Frustrating spins 1 on a strip of 6 edge-sharing triangles

All 8 sites have spin s = 1. H = Σ J Sᵢ·Sⱼ over 13 bonds:
J = 2 on 2–3, 3–4, 5–6, 6–7
J = 1 on 1–3, 3–5, 4–6, 6–8
J = x on 1–2, 2–4, 4–5, 5–7, 7–8
As x rises from 0, bound the first point x* at which the ground state's total spin changes.

Bounds are rounded outwards (lower ones down, upper ones up), and the intercepts and slopes of the states' lines are rounded up. Percentages come from the printed bounds.

Write H = A + xB. For x ≤ 0, Lieb–Mattis applies to the sublattices {1,2,4,5,7,8} and {3,6}, of spins 6×1 = 6 and 2×1 = 2, so S = 4. Let E be the lowest energy with S = 4, and F that of the other 8 sectors. Certified diagonalization (<0.1 s) gives, at x = 0:
S | multiplets | energy ≥ | slope ⟨B⟩ ≤
0 | 91 | −12.446 | 3.367
1 | 232 | −13.217 | 3.702
2 | 280 | −13.953 | 4.051
3 | 238 | −14.592 | 4.478
4 | 154 | −15.186 | 4.870
5 | 76 | −9.969 | 4.877
6 | 28 | −3.817 | 4.883
7 | 7 | 3.581 | 4.937
The one sector left out has energy ≥ 11.999.

Split B into solvable pieces, with S(…) summing spins:
  S₂·S(1,4) ≥ −1×(2 + 1) = −3; likewise S₇·S(5,8)
  S₄·S₅ ≥ −1×(1 + 1) = −2
So B ≥ −2×3 − 2 = −8. By Weyl, F ≥ −14.592 − 8x while E's state at x = 0 gives E ≤ −15.185 + 4.87x, so x* ≥ 0.593/12.87 ≥ 0.0460.

E and F are concave, so they lie above their chords and below their states' lines ⟨A⟩ + x⟨B⟩. The spin holds while one of E's lines is under F's chords, and has changed once one of F's lines is under E's chords. A coarse scan first finds the spin changed at x = 1, so start there.
x = 1: E ≥ −10.361 with line −15.114 + 4.754x, and F ≥ −13.024 (S = 1) with line −9.861 − 3.162x.
  −15.185 + 4.87x minus F's chord is −0.593 at 0 and 2.709 at 1, so x* ≥ 1×0.593/3.302 ≥ 0.17.
  −9.861 − 3.162x minus E's chord is 5.325 at 0 and −2.662 at 1, so x* ≤ 1×5.325/7.987 ≤ 0.67.
x = 0.5: E ≥ −12.76 with line −15.174 + 4.831x, and F ≥ −12.634 (S = 3) with line −13.928 + 2.591x.
  [0, 0.5] is safe: at worst, at 0.5, −12.758 < −12.634.
  −15.174 + 4.831x minus F's chord is −0.1245 at 0.5 and 2.681 at 1, so x* ≥ 0.5 + 0.5×0.1245/2.8055 ≥ 0.522.
  −13.928 + 2.591x minus E's chord is 0.1275 at 0.5 and −0.976 at 1, so x* ≤ 0.5 + 0.5×0.1275/1.1035 ≤ 0.558.
x = 0.58: E ≥ −12.374 with line −15.17 + 4.823x, and F ≥ −12.497 (S = 2) with line −12.369 − 0.218x.
  −15.17 + 4.823x minus F's chord is −0.1245 at 0.5 and 0.12434 at 0.58, so x* ≥ 0.5 + 0.08×0.1245/0.24884 ≥ 0.540.
  −12.369 − 0.218x minus E's chord is 0.282 at 0.5 and −0.12144 at 0.58, so x* ≤ 0.5 + 0.08×0.282/0.40344 ≤ 0.556.
x = 0.55: E ≥ −12.518 with line −15.1719 + 4.8255x, and F ≥ −12.5103 (S = 3) with line −13.7943 + 2.3347x.
  [0.5, 0.55] is safe: at worst, at 0.55, −12.517 < −12.511.
  −15.1719 + 4.8255x minus F's chord is −0.007575 at 0.55 and 0.12389 at 0.58, so x* ≥ 0.55 + 0.03×0.007575/0.131465 ≥ 0.5517.
  −13.7943 + 2.3347x minus E's chord is 0.007785 at 0.55 and −0.066174 at 0.58, so x* ≤ 0.55 + 0.03×0.007785/0.073959 ≤ 0.5532.

So 0.5517 ≤ x* ≤ 0.5532. The width is 0.27% of the lower end, and Weyl's bound reached 8.3% of that end. To first order in x, S = 2 would cross at (−13.953 + 15.186)/(4.87 − 4.051) ≈ 1.51. Classical spins start to cant near 0.543. Further diagonalization finds a ground state with S = 3 at x = 0.555; S = 1 at x = 1; S = 0 at x = 1.5 and 2; S = 1 at x = 3 and 5; S = 0 at x = 10.